Squares of spin sums for a Heisenberg magnet on a graph of seven sites and twelve bonds

Site i has spin sᵢ and spin vector Sᵢ (ħ = 1). Enclose the lowest eigenvalue E₀ of
  (a) H = S₁·S₂ + S₁·S₃ + S₁·S₄ + S₂·S₃ + S₂·S₄ + S₂·S₅ + S₃·S₅ + S₃·S₆ + S₄·S₅ + S₄·S₆ + S₅·S₇ + S₆·S₇, with all spins 3/2
  (b) H = S₁·S₂ + S₁·S₃ + S₁·S₄ + 2S₂·S₃ + 2S₂·S₄ + S₂·S₅ + S₃·S₅ + 2S₃·S₆ + 2S₄·S₅ + 2S₄·S₆ + S₅·S₇ + S₆·S₇, with all spins 3/2

Bounds are rounded outwards (lower ones down, upper ones up). Percentages come from the rounded numbers as printed, and those for product states are rounded up.

(a) Each Sᵢ² is a number, so any diagonal may be added to the matrix of couplings. The diagonal (2, 1, 3, 3, 3, 3, 2) makes it positive semidefinite:
  2H + 2S₁² + S₂² + 3S₃² + 3S₄² + 3S₅² + 3S₆² + 2S₇² = (1/2)(S₅ + S₆ + 2S₇)² + (1/2)(2S₁ + S₂ + S₃ + S₄)² + (1/2)(S₂ + S₃ + S₄ + 2S₅)² + (1/2)(S₅ − S₆)² + (1/2)(2S₃ − S₄ + S₆)² + (3/2)(S₄ + S₆)².
So E₀ ≥ −[2·(15/4) + 15/4 + 3·(15/4) + 3·(15/4) + 3·(15/4) + 3·(15/4) + 2·(15/4)]/2 = −255/8 = −31.875. Not every square can vanish:
  (S₅ + S₆ + 2S₇)² ≥ 3. With A = S₅ + S₆ and B = S₇ it equals 2(A + B)² − A² + 2B², which is least when A + B, A and B have the spins 1/2, 2 and 3/2.
  (2S₁ + S₂ + S₃ + S₄)² ≥ 11/4. With A = S₁ and B = S₂ + S₃ + S₄ it equals 2(A + B)² + 2A² − B², which is least when the spins are 1, 3/2 and 5/2.
  (S₂ + S₃ + S₄ + 2S₅)² ≥ 11/4. With A = S₂ + S₃ + S₄ and B = S₅ it equals 2(A + B)² − A² + 2B², which is least when the spins are 1, 5/2 and 3/2.
  (S₅ − S₆)² ≥ 3. With A = S₅ and B = S₆ it equals −(A + B)² + 2A² + 2B², which is least when the spins are 3, 3/2 and 3/2.
This adds [(1/2)·3 + (1/2)·(11/4) + (1/2)·(11/4) + (1/2)·3]/2, and E₀ ≥ −29.

For an upper bound, take coherent spins in a plane, with sites 1 to 7 at 0°, 270°, 150°, 150°, 0°, 330°, 150°. Each bond gives its coupling times sᵢsⱼ times a cosine. Leaving out any zeros, ⟨H⟩ = (9/4)·(−√3/2) + (9/4)·(−√3/2) + (9/4)·(−1/2) + (9/4)·(−1/2) + (9/4)·(−√3/2) + (9/4)·(−1) + (9/4)·(−√3/2) + (9/4)·(−1) + (9/4)·(−√3/2) + (9/4)·(−1) = −9 − 45√3/8 ≤ −18.7427. For classical vectors of lengths sᵢ the same identity gives H ≥ −153/8, so no product state is more than 2.1% deeper.

To do better, take the state with
  S₃ + S₄ + S₇ (spin 9/2) and S₁ + S₅ + S₆ (spin 9/2) coupled to spin 0, with scalar product −99/4
  S₂ᶻ = 3/2
In a group of sites at its largest spin p, Sᵢ acts as sᵢ/p times the group's spin, and an inner bond gives sᵢsⱼ. A bond between separate factors of the state gives ⟨Sᵢᶻ⟩⟨Sⱼᶻ⟩. This gives ⟨H⟩ = −11/4 − 11/4 − 11/4 − 11/4 − 11/4 − 11/4 − 11/4 − 11/4 = −22.

Hence −29 ≤ E₀ ≤ −22, a gap of 32% of the trial energy's depth below the spectrum's mean (at 0). Numerically (uncertified) E₀ ≈ −23.7080, so the lower bound has 76% of the slack.

(b) The diagonal (1, 2, 6, 7, 3, 5, 2) makes the couplings positive semidefinite:
  2H + S₁² + 2S₂² + 6S₃² + 7S₄² + 3S₅² + 5S₆² + 2S₇² = (1/2)(S₅ + S₆ + 2S₇)² + (S₁ + S₂ + S₃ + S₄)² + (S₂ + S₃ + S₄ + S₅)² + (2S₃ − S₄ + S₆)² + (1/6)(2S₄ + 3S₅ − S₆)² + (10/3)(S₄ + S₆)².
So E₀ ≥ −[15/4 + 2·(15/4) + 6·(15/4) + 7·(15/4) + 3·(15/4) + 5·(15/4) + 2·(15/4)]/2 = −195/4 = −48.75. Also
  (S₅ + S₆ + 2S₇)² ≥ 3. With A = S₅ + S₆ and B = S₇ it equals 2(A + B)² − A² + 2B², which is least when the spins are 1/2, 2 and 3/2.
This adds [(1/2)·3]/2, and E₀ ≥ −48.

For an upper bound, take coherent spins in a plane, with sites 1 to 7 at 0°, 0°, 180°, 180°, 0°, 0°, 180°. Then ⟨H⟩ = 9/4 + (9/4)·(−1) + (9/4)·(−1) + (9/2)·(−1) + (9/2)·(−1) + 9/4 + (9/4)·(−1) + (9/2)·(−1) + (9/2)·(−1) + (9/2)·(−1) + (9/4)·(−1) + (9/4)·(−1) = −117/4 = −29.25. For classical vectors the same identity gives H ≥ −117/4, so this is a classical ground state.

To do better, take the state with
  S₃ + S₄ + S₇ (spin 9/2) and S₁ + S₂ + S₅ + S₆ (spin 6) coupled to spin 3/2 up, with scalar product −63/2 and ⟨S₁ᶻ⟩ = ⟨S₂ᶻ⟩ = ⟨S₅ᶻ⟩ = ⟨S₆ᶻ⟩ = 21/20, ⟨S₃ᶻ⟩ = ⟨S₄ᶻ⟩ = ⟨S₇ᶻ⟩ = −9/10
The moments follow from a rule: if spins p and q are coupled to total spin S with Sᶻ = S, the first has the mean z component [S(S+1) + p(p+1) − q(q+1)]/(2S + 2). This gives ⟨H⟩ = 9/4 − 21/8 − 21/8 + 2·(−21/8) + 2·(−21/8) + 9/4 − 21/8 + 2·(−21/8) + 2·(−21/8) + 2·(−21/8) − 21/8 − 21/8 = −279/8 = −34.875.

Hence −48 ≤ E₀ ≤ −34.875, a gap of 38% of the trial energy's depth below the spectrum's mean (at 0). Numerically E₀ ≈ −35.5111, so the lower bound has 95% of the slack.